A moment hierarchy for spins 1/2 on a polyhedron of 14 triangles and 9 quadrilaterals

All 18 sites have spin s = 1/2. H = Σ J Sᵢ·Sⱼ over 39 bonds:
J = 1 on the path 1–2–…–18, 1–4, 1–9, 2–6, 2–8, 2–9, 3–5, 4–10, 4–11, 5–11, 5–15, 6–8, 6–15, 7–16, 8–17, 9–18, 10–12, 10–18, 11–14, 13–15, 13–16, 13–18, 16–18
It has 262,144 states and 6 site symmetries. Enclose its ground-state energy E₀.

Bounds are rounded outwards (lower ones down, upper ones up). Gaps and percentages come from the printed bounds.

Luttinger–Tisza. As a matrix, J + diag(μ) ⪰ 0 for μ = 2.41 on {1,3,7,12,14,17}, 2.99 on {2,4,8,11,13,16} and 2.49 on {5,6,9,10,15,18}. Then H + ½Σ μSᵢ² is a sum of squares, and E₀ ≥ −½Σ μ s(s+1) = −½(6×2.41×0.75 + 6×2.99×0.75 + 6×2.49×0.75) ≥ −17.7525. With s² instead, unentangled states have ⟨H⟩ ≥ −5.9175.

Or split H into solvable pieces and their symmetry images, and add up the minima. S(A) sums the spins on the sites A:
  0.5 S₂·S(3,6,8) ≥ −0.5×(1/2)×(3/2 + 1) = −0.625 [6 images]
  0.5 S(1,2,9)² ≥ 0.5×(1/2)×(3/2) = 0.375; likewise S(3,4,5)², S(6,7,8)², S(10,11,12)², S(13,14,15)² and S(16,17,18)²
  0.5 S₂·S(3,6) ≥ −0.5×(1/2)×(1 + 1) = −0.5; likewise S₄·S(1,10), S₈·S(9,17), S₁₁·S(5,14), S₁₃·S(12,18) and S₁₆·S(7,15)
  0.5 S(5,6,15)² ≥ 0.5×(1/2)×(3/2) = 0.375; likewise S(9,10,18)²
Pairs in several pieces get their full J: 2×0.5 = 1 on 1–4, 2–6, 2–8 (and pairs equivalent by symmetry). Subtract the squares' s(s+1) terms, 12×0.75 = 9. So E₀ ≥ −6×0.625 + 6×0.375 − 6×0.5 + 2×0.375 − 9 = −12.75. Luttinger–Tisza's optimum would make 0.5 S(5,6,15)² ≈ 0.00, below its minimum.

Singlets on 1–9, 2–6, 3–5, 4–10, 7–8, 11–14, 12–13, 15–16, 17–18 give E₀ ≤ −9×0.75 = −6.75.

Matrix-product states of spin 0 keeping 10, 30, 100 and 126 multiplets (3 s) certify E₀ ≤ −9.5496, −9.7050, −9.7146 and −9.7146. From below, minimize ⟨H⟩ over moments that obey ⟨O†O⟩ ≥ 0 for O in a growing span of operators, and two commutator conditions that any ground state meets. Quadratics are Sᵢ·Sⱼ, Sᵢ×Sⱼ and the symmetric traceless tensors SᵢᵃSⱼᵇ. Gaps are relative to the best trial energy, −9.7146:
  the identity and the 18 spins, which is Luttinger–Tisza with the best μ (30 moments, <0.1 s): E₀ ≥ −17.7010, gap 82%
  + quadratics on the 39 bonds (348 moments, 0.3 s): E₀ ≥ −10.6674, gap 9.8%
  + quadratics on 108 pairs within distance 2 (1461 moments, 4 s): E₀ ≥ −10.4053, gap 7.1%
  + quadratics on all 153 pairs (1614 moments, 6 s): E₀ ≥ −10.2560, gap 5.6%
  + ⟨[H, Sᵢ·Sⱼ×Sₖ]⟩ = 0 (1614 moments, 6 s): E₀ ≥ −10.2116, gap 5.1%
  + ⟨[O†, [H, O]]⟩ ≥ 0 (1614 moments, 27 s): E₀ ≥ −10.1495, gap 4.5%
So −0.56387 ≤ E₀/18 ≤ −0.53970. Entanglement gains at least −5.9175 + 9.7146 = 3.7971, and the enclosure's width, 0.4349, is 11% of that.

The quadratics gain 7.445 in reaching −10.2560. That bound falls to −10.4675 (3% of the gain lost) without Sᵢ·Sⱼ, falls to −10.4123 (2% of the gain lost) without Sᵢ×Sⱼ and falls to −10.2799 (under 1% of the gain lost) without the tensors.

Uncertified mean ⟨Sᵢ·Sⱼ⟩ in the last relaxation (trial state in brackets), for 45 of the 153 pairs:
  distance 1: −0.295 (−0.335) on 6 pairs like 1–2, −0.412 (−0.308) on 6 pairs like 1–4, −0.362 (−0.414) on 6 pairs like 1–9, −0.352 (−0.385) on 6 pairs like 2–6, −0.179 (−0.268) on 3 pairs like 2–8, 0.036 (0.145) on 6 pairs like 2–9, −0.217 (−0.189) on 6 pairs like 5–6
  distance 2: 0.162 (0.155) on 3 pairs like 1–3
  distance 3: −0.139 (−0.186) on 3 pairs like 1–7
The pieces' gap of 31% arises as the trial state's unrounded correlations give 0.5 S₂·S(3,6,8) ≈ −0.48 against −0.625, 0.5 S(1,2,9)² ≈ 0.52 against 0.375, 0.5 S₂·S(3,6) ≈ −0.35 against −0.5 and 0.5 S(5,6,15)² ≈ 0.56 against 0.375.

With ⟨H⟩ at most the trial energy, quadratics and commutators certify that in any ground state ⟨Sᵢ·Sⱼ⟩, averaged over the 6 pairs like 2–9, is in [−0.239, 0.212], which leaves its sign open. Likewise S(S+1) ≤ 3, so the total spin is at most 1.